Weighted clusters for the transverse-field Ising ferromagnet on an eight-coordinated tetragonal net, J = (−0.6, −1), h = 3

Spins 1/2 with Pauli matrices X, Y, Z sit on an infinite eight-coordinated tetragonal net. Its 3D cell has two sites (A1, A2), and A2(0,0,−1) is A2 shifted by (0,0,−1) cells. Each cell's eight bonds form two symmetry classes:
class 1, J₁ = −0.6: A1–A2(0,0,−1), A1–A2(−1,0,1), A1–A2(0,−1,1), A1–A2(−1,−1,−1) (making separate nets)
class 2, J₂ = −1: A1–A2, A1–A2(−1,0,0), A1–A2(0,−1,0), A1–A2(−1,−1,0) (making sheets)
H = Σ J ZᵢZⱼ − h Σ Xᵢ counts each bond once, with h = 3. Bound the ground-state energy per site, e.

Bounds are rounded outwards (lower ones down, upper ones up), and a tiny safety margin can shift even round values. Gaps and percentages come from the printed numbers.

Let z₁, z₂ be the means of ⟨ZZ⟩ over each class and x that of ⟨X⟩ over the sites. Then e = −1.2 z₁ − 2z₂ − 3x. A site's X term anticommutes with its half of its bonds, of norm 3.2. Their squares add, so e ≥ −√(3² + 3.2²) ≥ −4.3864.

Any state bounds e from above. These repeat a unit along the given cell vectors, perhaps with commuting or disjoint gates on top, so that interval arithmetic can evaluate them on the infinite lattice.
optimized unit | repeated by | e ≤
two unentangled spins | (1,0,0) (0,1,0) (0,0,1) | −3.9031
two spins with 8 commuting gates exp(−iθSᶻSᶻ), one a bond, in local axes | (1,0,0) (0,1,0) (0,0,1) | −3.9090
one 16-site cluster | (1,1,0) (1,−1,2) (1,−1,−2) | −3.9063
one 16-site cluster joined by four 4-site gates | (1,1,0) (1,−1,2) (1,−1,−2) | −3.9081

For Anderson's cluster bound, spread one cell's total couplings, −2.4 for z₁, −4 for z₂ and −6 for x, over the matching terms in a cluster, to make an operator W. Averaged over its symmetry copies, ⟨W⟩ = 2e in the ground state, so e ≥ λ/2 for its lowest eigenvalue λ. The weights can be tuned, and other terms added with weights that cancel over equivalent places, since neither changes that average. These are six of 49 clusters tried with tuned weights, each the best trade-off of bound and simplicity in its size range, except IV, picked as a weaker contrast:
I, A1 with four of its eight neighbours: A1, A2(−1,−1,0), A2(−1,0,0), A2(0,−1,0), A2(−1,−1,−1)
II, A1 with five of its eight neighbours and one further site: A1, A2(−1,−1,0), A2(−1,0,0), A2(0,−1,0), A2(−1,−1,−1), A1(0,0,−1), A2(0,0,−1)
III, A1 with its eight neighbours: A1, A2, A2(−1,0,0), A2(0,−1,0), A2(−1,−1,0), A2(0,0,−1), A2(−1,0,1), A2(0,−1,1), A2(−1,−1,−1)
IV, a square with four of its 22 neighbours and one further site: A1, A2, A1(0,0,1), A2(−1,−1,0), A2(0,0,1), A2(−1,−1,1), A1(0,0,2), A2(−1,0,0), A2(0,−1,0)
V, A1 with its eight neighbours and two further sites: A1, A2, A2(−1,0,0), A2(0,−1,0), A2(−1,−1,0), A1(0,0,1), A1(0,0,−1), A2(0,0,−1), A2(−1,0,1), A2(0,−1,1), A2(−1,−1,−1)
VI, A1 with four of its eight neighbours and eight further sites: A1, A2, A2(−1,0,0), A2(0,−1,0), A2(−1,−1,0), A1(1,0,0), A1(−1,0,0), A1(0,1,0), A1(0,−1,0), A2(0,0,1), A2(−1,0,−1), A2(0,−1,−1), A2(−1,−1,1)

The table has certified lower bounds on e, with the number of free weights in brackets. The gap is from a row's best bound to the best trial state's energy, relative to that energy's magnitude, 3.9090.
cluster | sites | bonds by class | equal weights | tuned weights | added pair terms | added three-site terms | gap | seconds
I | 5 | 1+3 | −4.1902 | −3.9817 (4) | −3.9817 (6) | −3.9817 (8) | 1.9% | 0.1
II | 7 | 4+5 | −4.0445 | −3.9383 (10) | −3.9331 (29) | −3.9322 (106) | 0.59% | 1
III | 9 | 4+4 | −4.2326 | −3.9196 (2) | −3.9195 (5) | −3.9193 (10) | 0.26% | 0.5
IV | 9 | 4+6 | −4.0410 | −3.9346 (8) | −3.9291 (29) | −3.9285 (105) | 0.50% | 10
V | 11 | 8+8 | −4.0297 | −3.9168 (5) | −3.9136 (15) | −3.9128 (65) | 0.097% | 20
VI | 13 | 8+12 | −3.9695 | −3.9233 (4) | −3.9207 (15) | not run | 0.30% | 8
On V, tuned weights close 94% of the gap from −4.0297, added pair terms 2.7% and added three-site terms 0.66%. The 11 sites of V beat the 13 of VI by 0.0079.

Number the sites of III from 1 to 9. Each row's terms share its weight evenly.
for | terms | equal weight | mean in a ground state of that W | tuned weight
z₁ | 1–6, 1–7, 1–8, 1–9 | −2.4 | 0.642 | −2.4
z₂ | 1–2, 1–3, 1–4, 1–5 | −4 | 0.805 | −4
x | 1 | −2/3 | 0.182 | −3.1
x | 2, 3, 4, 5 | −8/3 | 0.582 | −1.8
x | 6, 7, 8, 9 | −8/3 | 0.761 | −1.1
Equal weights let x be 0.182 on site 1 but 0.761 on the equivalent site 6. Tuning gives these two terms the weights −3.1 and −0.28, and both means become 0.496 in a mixture of the tuned W's lowest states. With these rounded weights, interval Cholesky factorization proves W ≥ −7.8393, so e ≥ −3.9197. The table's −3.9196 comes from a separate certificate, with the weights tuned to seven decimals.

The best lower bound is the table's entry for V with added three-site terms, whose certificate isn't printed. So −3.9128 ≤ e ≤ −3.9090, which is 0.0059 to 0.0097 below the unentangled state's −3.9031. Quantum Monte Carlo on 1280 sites at temperature 1/10 gives an uncertified −3.9115 ± 0.0011.
uncertified mean | optimum of cluster V | best trial state | difference × coefficient in e
z₁ | 0.7645 | 0.7733 | −0.0106
z₂ | 0.7679 | 0.7755 | −0.0152
x | 0.4865 | 0.4767 | 0.0294
The last column adds up to 0.0036, which differs from cluster V's gap of 0.0038 owing to rounding.

Retuning cluster V, without added terms, at other values of h gives these bounds, beside its uncertified means:
h | e ≥ | z₁ | z₂ | x
0 | −3.2001 | 1.00 | 1.00 | 0.00
1 | −3.2783 | 0.98 | 0.98 | 0.16
2 | −3.5149 | 0.90 | 0.90 | 0.32
4 | −4.5086 | 0.52 | 0.54 | 0.70
5 | −5.3006 | 0.28 | 0.32 | 0.87
7 | −7.1572 | 0.11 | 0.14 | 0.96
Used as a trial state at another h, the original ground state has energy e + (−x)(h − 3), which can't be below that row's bound. Since e ≤ −3.9090, h = 4 gives x ≤ (−4.5086 + 3.9090)/(−1) ≤ 0.600 and h = 2 gives x ≥ (−3.5149 + 3.9090)/1 ≥ 0.394.